Is there a gap in a qubit chain with the move 011 ↔ 110?

Each site of an infinite chain has the states |0⟩, |1⟩, and H = Σhᵢ, where hᵢ acts on 3 consecutive sites as P₁ + P₂, with orthogonal projectors on
P₁: 2|011⟩ − |110⟩
P₂: the span of |101⟩, |111⟩
Bound Δ, the infimum of the positive spectrum over all finite defects and domain walls between zero-energy states.

All bounds are rounded outwards (lower ones down, upper ones up).

The moves conserve the count N(1). Up to period 3, the repeating patterns on which no term acts are 0 and 001.

Upper bounds. H maps a finite defect in such patterns only to other shapes and positions of it, and any positive level among these is at least Δ (z is the Bloch phase per step, tried at ±1). A search of hundreds of defects for low levels gave these examples:
- …001001 1 100100… and …010010 11 010010… form a closed class, which travels in steps of 3. On it 5H = [[10,−2−2z⁻¹], [−2−2z,15]]. At z = 1 the lowest level is (25 − √89)/10 ≤ 1.557.
- …000 11 000… only hops, in steps of 1. On it 5H = 5 − 2z − 2z⁻¹. At z = 1 this is 1/5.

On 4 sites, h₁+h₂ splits the strings on which it acts into connected classes:
0011 0110 1100: [[4,−2,0], [−2,5,−2], [0,−2,1]]/5, eigenvalues 0, 3/5, 7/5
0101 (and 1 more with this spectrum): 1
0111 1101 (and 1 more with this spectrum): [[9,−2], [−2,6]]/5, eigenvalues 1, 2
1111: 2

On 5 sites, h₁+h₂+h₃ has these classes:
00011 00110 01100 11000: [[4,−2,0,0], [−2,5,−2,0], [0,−2,5,−2], [0,0,−2,1]]/5, characteristic polynomial x(x − 1)(25x² − 50x + 17), eigenvalues 0, (5 − 2√2)/5, 1, (5 + 2√2)/5
00101 (and 2 more with this spectrum): 1
00111 01101 11001: [[9,−2,0], [−2,10,−2], [0,−2,1]]/5, characteristic polynomial 25x³ − 100x² + 101x − 10, eigenvalues 0.111, 1.53, 2.36
01011 01110 11010: [[9,−2,0], [−2,10,−2], [0,−2,6]]/5, eigenvalues 1, 8/5, 12/5
01111 11011 11110: [[14,−2,0], [−2,10,−2], [0,−2,11]]/5, eigenvalues 8/5, 12/5, 3
10011 10110 11100: [[4,−2,0], [−2,10,−2], [0,−2,6]]/5, characteristic polynomial 25x³ − 100x² + 116x − 40, eigenvalues 0.649, 1.09, 2.26
10101: 2
10111 11101: [[14,−2], [−2,11]]/5, eigenvalues 2, 3
11111: 3

Lower bounds. Let εₘ be the least nonzero level of m consecutive terms with open ends. Terms more than 2 apart commute, so their products are ≥ 0, and ‖h‖ ≤ 1. Squaring the block and adding its translates, as Knabe did, then gives Δ ≥ (mεₘ − 2²)/(m − 2), which no length below makes positive. A semidefinite program also looks for a γ for which H² − γH splits into positive m-term pieces and positive distant products, so Δ ≥ γ.
m | largest matrix | εₘ ≥ | in the class of | unknowns in the program | γ | seconds
3 | 4 | 0.1108 | 00111 | 12 | fails (≈ −0.078) | 0.03
4 | 6 | 0.0210 | 000111 | 38 | fails (≈ −0.0024) | 0.05
5 | 10 | 0.00479 | 0000111 | 110 | none | 0.07
6 | 15 | 0.00115 | 00000111 | 306 | none | 0.1
7 | 21 | 0.000286 | 000000111 | 843 | none | 0.4
8 | 35 | 0.00007 | 0000000111 | 2330 | none | 4
9 | 56 | 0.00001 | 00000000111 | 6489 | none | 50

So Δ ≤ 1/5, and none of these lower bounds is positive.